Ground state of a quantum graph with two independent loops and eight Dirichlet ends

The wires are AB, AL, BC, BE, CD, DF, EG, FH, FI, GJ, IK, JK, JL, AO, CO, DO, EO, GO, IO, KO, LO of length 1. On each, the Hamiltonian is −d²/dx². At an end marked O, ψ = 0. At the vertices A to L, ψ is continuous and its outgoing slopes add up to zero. Bound the lowest level λ₁.

Bounds are rounded outwards (lower ones down, upper ones up), and the tabulated energies are rounded up. Gaps come from the printed bounds.

The total length is 21, and cutting FH would isolate a part from O, so rearrangement onto an interval with one free end gives λ₁ ≥ π²/1764 ≥ 0.00559.

The torsion function w solves −w″ = 1. Its vertex values, named after the vertices, obey Σ(own − neighbour's)/ℓ = Σℓ/2, summed over a vertex's wires, of lengths ℓ:

6A − 2B − 2L = 3
−2A + 6B − 2C − 2E = 3
−2B + 6C − 2D = 3
−2C + 6D − 2F = 3
−2B + 6E − 2G = 3
−2D + 6F − 2H − 2I = 3
−2E + 6G − 2J = 3
−2F + 2H = 1
−2F + 6I − 2K = 3
−2G + 6J − 2K − 2L = 3
−2I − 2J + 6K = 3
−2A − 2J + 6L = 3

So (A, B, C, D, E, F, G, H, I, J, K, L) = (65, 82, 68, 74, 65, 106, 65, 122, 74, 82, 68, 65)/32.

wire | ℓ | w, with x from the first end | maximum | ∫w | ∫w²
AB | 1 | 65/32 + 33x/32 − x²/2 | 41/16 at B | 2.380 | 5.690
AL | 1 | 65/32 + x/2 − x²/2 | 69/32 at x = 1/2 | 2.115 | 4.473
BC | 1 | 41/16 + x/16 − x²/2 | 2.564 at x = 1/16 | 2.427 | 5.908
BE | 1 | 41/16 − x/32 − x²/2 | 41/16 at B | 2.380 | 5.690
CD | 1 | 17/8 + 11x/16 − x²/2 | 2.361 at x = 11/16 | 2.302 | 5.304
DF | 1 | 37/16 + 3x/2 − x²/2 | 53/16 at F | 139/48 | 8.471
EG | 1 | 65/32 + x/2 − x²/2 | 69/32 at x = 1/2 | 2.115 | 4.473
FH | 1 | 53/16 + x − x²/2 | 61/16 at H | 175/48 | 13.314
FI | 1 | 53/16 − x/2 − x²/2 | 53/16 at F | 139/48 | 8.471
GJ | 1 | 65/32 + 33x/32 − x²/2 | 41/16 at J | 2.380 | 5.690
IK | 1 | 37/16 + 5x/16 − x²/2 | 2.361 at x = 5/16 | 2.302 | 5.304
JK | 1 | 41/16 + x/16 − x²/2 | 2.564 at x = 1/16 | 2.427 | 5.908
JL | 1 | 41/16 − x/32 − x²/2 | 41/16 at J | 2.380 | 5.690
AO | 1 | 65/32 − 49x/32 − x²/2 | 65/32 at A | 1.099 | 1.553
CO | 1 | 17/8 − 13x/8 − x²/2 | 17/8 at C | 55/48 | 1.691
DO | 1 | 37/16 − 29x/16 − x²/2 | 37/16 at D | 1.240 | 1.984
EO | 1 | 65/32 − 49x/32 − x²/2 | 65/32 at E | 1.099 | 1.553
GO | 1 | 65/32 − 49x/32 − x²/2 | 65/32 at G | 1.099 | 1.553
IO | 1 | 37/16 − 29x/16 − x²/2 | 37/16 at I | 1.240 | 1.984
KO | 1 | 17/8 − 13x/8 − x²/2 | 17/8 at K | 55/48 | 1.691
LO | 1 | 65/32 − 49x/32 − x²/2 | 65/32 at L | 1.099 | 1.553

For a positive function, the least value of −w″/w is a lower bound (Barta), so λ₁ ≥ 1/max w ≥ 0.2622. As a trial state, w gives λ₁ ≤ ∫w/∫w² ≈ 41.81/97.95, at most 0.4269.

Grounding one more vertex (ψ = 0 there) gives a lowest level of at most λ₂. The new torsion function peaks at 3.677 for A, 3.520 for B, 3.248 for C, 2.411 for D, 3.677 for E, 2.312 for F, 3.677 for G, 2.432 for H, 2.411 for I, 3.520 for J, 3.248 for K and 3.677 for L. With F grounded it has A = 99/52, B = 30/13, C = 21/13, D = 27/26, E = 99/52, G = 99/52, H = 1/2, I = 27/26, J = 30/13, K = 21/13, L = 99/52 and peaks on AB, on BE, on GJ and on JL, so Barta gives λ₂ ≥ 0.432.

With more digits, the energy of w is 41.8125/97.9465 ≈ 0.42689, and its variance is 21/97.9465 − 0.42689² ≈ 0.03217. Temple's bound is 0.42689 − 0.03217/(0.432 − 0.42689), which leaves nothing. Each further step solves −v″ = w and replaces w by v. The table gives its energy and variance, and Temple's bound both with λ₂ ≥ 0.432 and with λ₂ ≥ 0.627, which an exact count of levels proves.

step | upper | variance | lower, with 0.432 | with 0.627 | smaller gap/upper | time so far
1 | 0.4269 | 0.03217 | no bound | 0.2661 | 38% | <1 ms
2 | 0.41244 | 0.001962 | 0.3121 | 0.4032 | 2.2% | 4 ms
3 | 0.4076 | 0.00079 | 0.3752 | 0.4039 | 0.91% | 6 ms
4 | 0.40544 | 0.000332 | 0.3929 | 0.4039 | 0.38% | 9 ms

With the bound on λ₂ at 1.55 times the last energy, this converges slowly. On a wire of length ℓ, a solution of energy k² is fixed by its end values, which allows an exact count. The number of levels below k² is Σ⌊kℓ/π⌋ plus the number of negative Gaussian pivots of the vertex matrix with diagonal Σ cot kℓ and off-diagonals −1/sin kℓ.

Here every kℓ is below π, so only the pivots count.

k | pivots, A to L | count
0.6355 | 4.07, 3.37, 3.23, 3.19, 2.94, 3.16, 3.10, 0.456, 1.39, 3.14, 0.963, 0.0070 | 0
0.6356 | 4.07, 3.37, 3.22, 3.19, 2.94, 3.16, 3.10, 0.455, 1.39, 3.14, 0.960, −0.0042 | 1

The count alone gives 0.40386 ≤ λ₁ ≤ 0.40399. The iteration's best lower bound is sharper, so in all 0.4039 ≤ λ₁ ≤ 0.40399.